Weighted clusters for the spin-1 Heisenberg model with single-ion anisotropy on the plaquette square lattice, J = (0.8, 1), Δ = 1, D = 4

Spins 1 sit on the infinite plaquette square lattice. Its 2D cell has four sites (A1 to A4), and A2(0,−1) is A2 shifted by (0,−1) cells. Each cell's eight bonds form two symmetry classes:
class 1, J₁ = 0.8: A1–A2, A1–A4, A2–A3, A3–A4 (making squares)
class 2, J₂ = 1: A1–A2(0,−1), A1–A4(−1,0), A2–A3(−1,0), A3–A4(0,1) (making squares)
H = Σ J (SˣᵢSˣⱼ + SʸᵢSʸⱼ + Δ SᶻᵢSᶻⱼ) + D Σ (Sᶻᵢ)² counts each bond once, with Δ = 1, D = 4 and ħ = 1. Bound the ground-state energy per site, e.

Bounds are rounded outwards (lower ones down, upper ones up). Unless stated otherwise, gaps and percentages come from the printed numbers.

Let t₁, t₂ be the means of ⟨SˣSˣ + SʸSʸ⟩ over each class, z₁, z₂ those of ⟨SᶻSᶻ⟩ over each class and q that of ⟨(Sᶻ)²⟩ over the sites. Then e = 0.8 t₁ + t₂ + 0.8 z₁ + z₂ + 4q. One bond splits by its total Sᶻ, with levels −1.6, 0.8, −0.8, −0.8, 0.8, 0.8 in class 1; −2, 1, −1, −1, 1, 1 in class 2. (Sᶻ)² is 0 or 1. Term by term, e ≥ −1.6 − 2 = −3.6000.

Any state bounds e from above. These repeat a unit along the given cell vectors, perhaps with commuting or disjoint gates on top, so that interval arithmetic can evaluate them on the infinite lattice.
optimized unit | repeated by | e ≤
four unentangled spins | (1,0) (0,1) | −0.3555
one 8-site cluster | (1,0) (0,2) | −0.4905
two 8-site clusters joined by four 3-site and two 2-site gates | (2,0) (0,2) | −0.5301

For Anderson's cluster bound, spread one cell's total couplings, 3.2 for t₁, 4 for t₂, 3.2 for z₁, 4 for z₂ and 16 for q, over the matching terms in a cluster, to make an operator W. Averaged over its symmetry copies, ⟨W⟩ = 4e in the ground state, so e ≥ λ/4 for its lowest eigenvalue λ. The weights can be tuned, and other terms added with weights that cancel over equivalent places, since neither changes that average. These are five of 37 clusters tried with tuned weights, each the best trade-off of bound and simplicity in its size range, except III, picked as a weaker contrast:
I, A1 with its four neighbours: A1, A2(0,−1), A4(−1,0), A2, A4
II, A1 with its four neighbours and one further site: A1, A2(0,−1), A4(−1,0), A3(−1,−1), A2, A4
III, a class-1 bond with two of its six neighbours and two further sites: A1, A2, A1(0,1), A2(0,−1), A3(0,−1), A4(0,1)
IV, A1 with its four neighbours and two further sites: A1, A2(0,−1), A4(−1,0), A3(−1,−1), A2, A4, A3
V, A1 with its four neighbours and four further sites: A1, A2(0,−1), A4(−1,0), A3(−1,−1), A2, A4, A3, A3(−1,0), A3(0,−1)

The table has certified lower bounds on e, with the number of free weights in brackets. The gap is from a row's best bound to the best trial state's energy, relative to 3.1968, that state's depth below the infinite-temperature energy 8/3.
cluster | sites | bonds by class | equal weights | tuned weights | added pair terms | added three-site terms | gap | seconds
I | 5 | 2+2 | −1.0219 | −0.7729 (2) | none free | none free | 7.6% | 0.5
II | 6 | 2+4 | −0.9306 | −0.7408 (5) | −0.7327 (9) | −0.7326 (21) | 6.3% | 1
III | 6 | 3+2 | −1.1060 | −0.9154 (4) | −0.9030 (8) | −0.9029 (15) | 12% | 0.8
IV | 7 | 4+4 | −0.8591 | −0.7219 (8) | −0.7025 (16) | −0.7010 (40) | 5.3% | 3
V | 9 | 6+6 | −0.7705 | −0.6767 (13) | −0.6598 (38) | not run | 4.1% | 19
On V, tuned weights close 39% of the gap from −0.7705 and added pair terms 7.0%. The 5 sites of I beat the 6 of III by 0.13.

Number the sites of V from 1 to 9. Each row's terms share its weight evenly.
for | terms | equal weight | mean in a ground state of that W | tuned weight
t₁ | 1–5, 1–6 | 16/15 | −0.787 | 2.45
t₁ | 2–9, 3–8 | 16/15 | −0.754 | 0.61
t₁ | 5–7, 6–7 | 16/15 | −0.733 | 0.14
t₂ | 1–2, 1–3 | 4/3 | −0.888 | 3.66
t₂ | 2–4, 3–4 | 4/3 | −0.865 | 0.39
t₂ | 5–8, 6–9 | 4/3 | −0.850 | −0.05
z₁ | 1–5, 1–6 | 16/15 | −0.056 | 1.51
z₁ | 2–9, 3–8 | 16/15 | −0.056 | 0.82
z₁ | 5–7, 6–7 | 16/15 | −0.054 | 0.87
z₂ | 1–2, 1–3 | 4/3 | −0.078 | 0.02
z₂ | 2–4, 3–4 | 4/3 | −0.081 | 2.08
z₂ | 5–8, 6–9 | 4/3 | −0.080 | 1.9
q | 1 | 16/9 | 0.285 | 7.67
q | 2, 3 | 32/9 | 0.241 | 4.79
q | 4 | 16/9 | 0.194 | 0.45
q | 5, 6 | 32/9 | 0.215 | 2.58
q | 7 | 16/9 | 0.138 | 0.03
q | 8, 9 | 32/9 | 0.166 | 0.48
Equal weights let q be 0.138 on site 7 but 0.285 on the equivalent site 1. Tuning gives these two terms the weights 0.030 and 7.7, and both means become 0.212 in a mixture of the tuned W's lowest states. For total Sᶻ = 0, 1, 2, 3, 4, W's lowest levels are −2.7066, −2.7047, −2.5914, −2.2282, −1.4433, and no other sector goes below the least of them. With these rounded weights, interval Cholesky factorization proves W ≥ −2.7066, so e ≥ −0.6767.

That optimum still tells apart operators that the lattice makes equivalent. Added terms equalize the sets (a), (b) and (c) in turn, each the best of up to four tried, using three of the 25 further free weights.
set | added terms | mean just before its turn | weight
(a) | SˣSˣ + SʸSʸ on 1–8, 1–9 | 0.612 | −0.5
(a) | SˣSˣ + SʸSʸ on 2–6, 3–5 | 0.701 | 0.5
(b) | SˣSˣ + SʸSʸ on 1–7 | 0.593 | −0.25
(b) | SˣSˣ + SʸSʸ on 5–6 | 0.738 | 0.25
(c) | SˣSˣ + SʸSʸ on 1–4 | 0.640 | −0.25
(c) | SˣSˣ + SʸSʸ on 2–3 | 0.709 | 0.25
The 18 earlier weights are now 3.13, 0.16, −0.09, 3.99, 0.15, −0.14, 1.53, 0.91, 0.76, 1.24, 1.44, 1.32, 10.6, 3.01, 0.42, 1.46, 0.06, 0.45. With this rounding, W ≥ −2.6543, so e ≥ −0.6636, a gain of 0.0131. With unrounded weights, the three steps bring 41.2%, 42.4% and 16.4% of the gain. The table's −0.6598 comes from a separate certificate, with all 38 free weights tuned to seven decimals.

The best lower bound is the table's entry for V with added pair terms, whose certificate isn't printed. So −0.6598 ≤ e ≤ −0.5301, which is 0.1746 to 0.3043 below the unentangled state's −0.3555. Diagonalizing 8 sites with periods (1,1) (1,−1) gives an uncertified −0.6646, which the lower bound rules out for the infinite lattice.
uncertified mean | optimum of cluster V | best trial state | difference × coefficient in e
t₁ | −0.7844 | −0.6897 | 0.0758
t₂ | −0.7954 | −0.7901 | 0.0053
z₁ | −0.0454 | −0.0275 | 0.0143
z₂ | −0.0496 | −0.0468 | 0.0028
q | 0.2123 | 0.2202 | 0.0316
The last column adds up to 0.1298, which differs from cluster V's gap of 0.1297 owing to rounding.

Retuning cluster IV, without added terms, at other values of D gives these bounds, beside some of its uncertified means:
D | e ≥ | q
1 | −1.7348 | 0.46
2 | −1.3172 | 0.38
3 | −0.9786 | 0.30
5 | −0.5426 | 0.15
6 | −0.4228 | 0.10
8 | −0.2859 | 0.05
Used as a trial state at another D, the original ground state has energy e + (q)(D − 4), which can't be below that row's bound. Since e ≤ −0.5301, D = 8 gives q ≥ (−0.2859 + 0.5301)/4 ≥ 0.061 and D = 2 gives q ≤ (−1.3172 + 0.5301)/(−2) ≤ 0.394.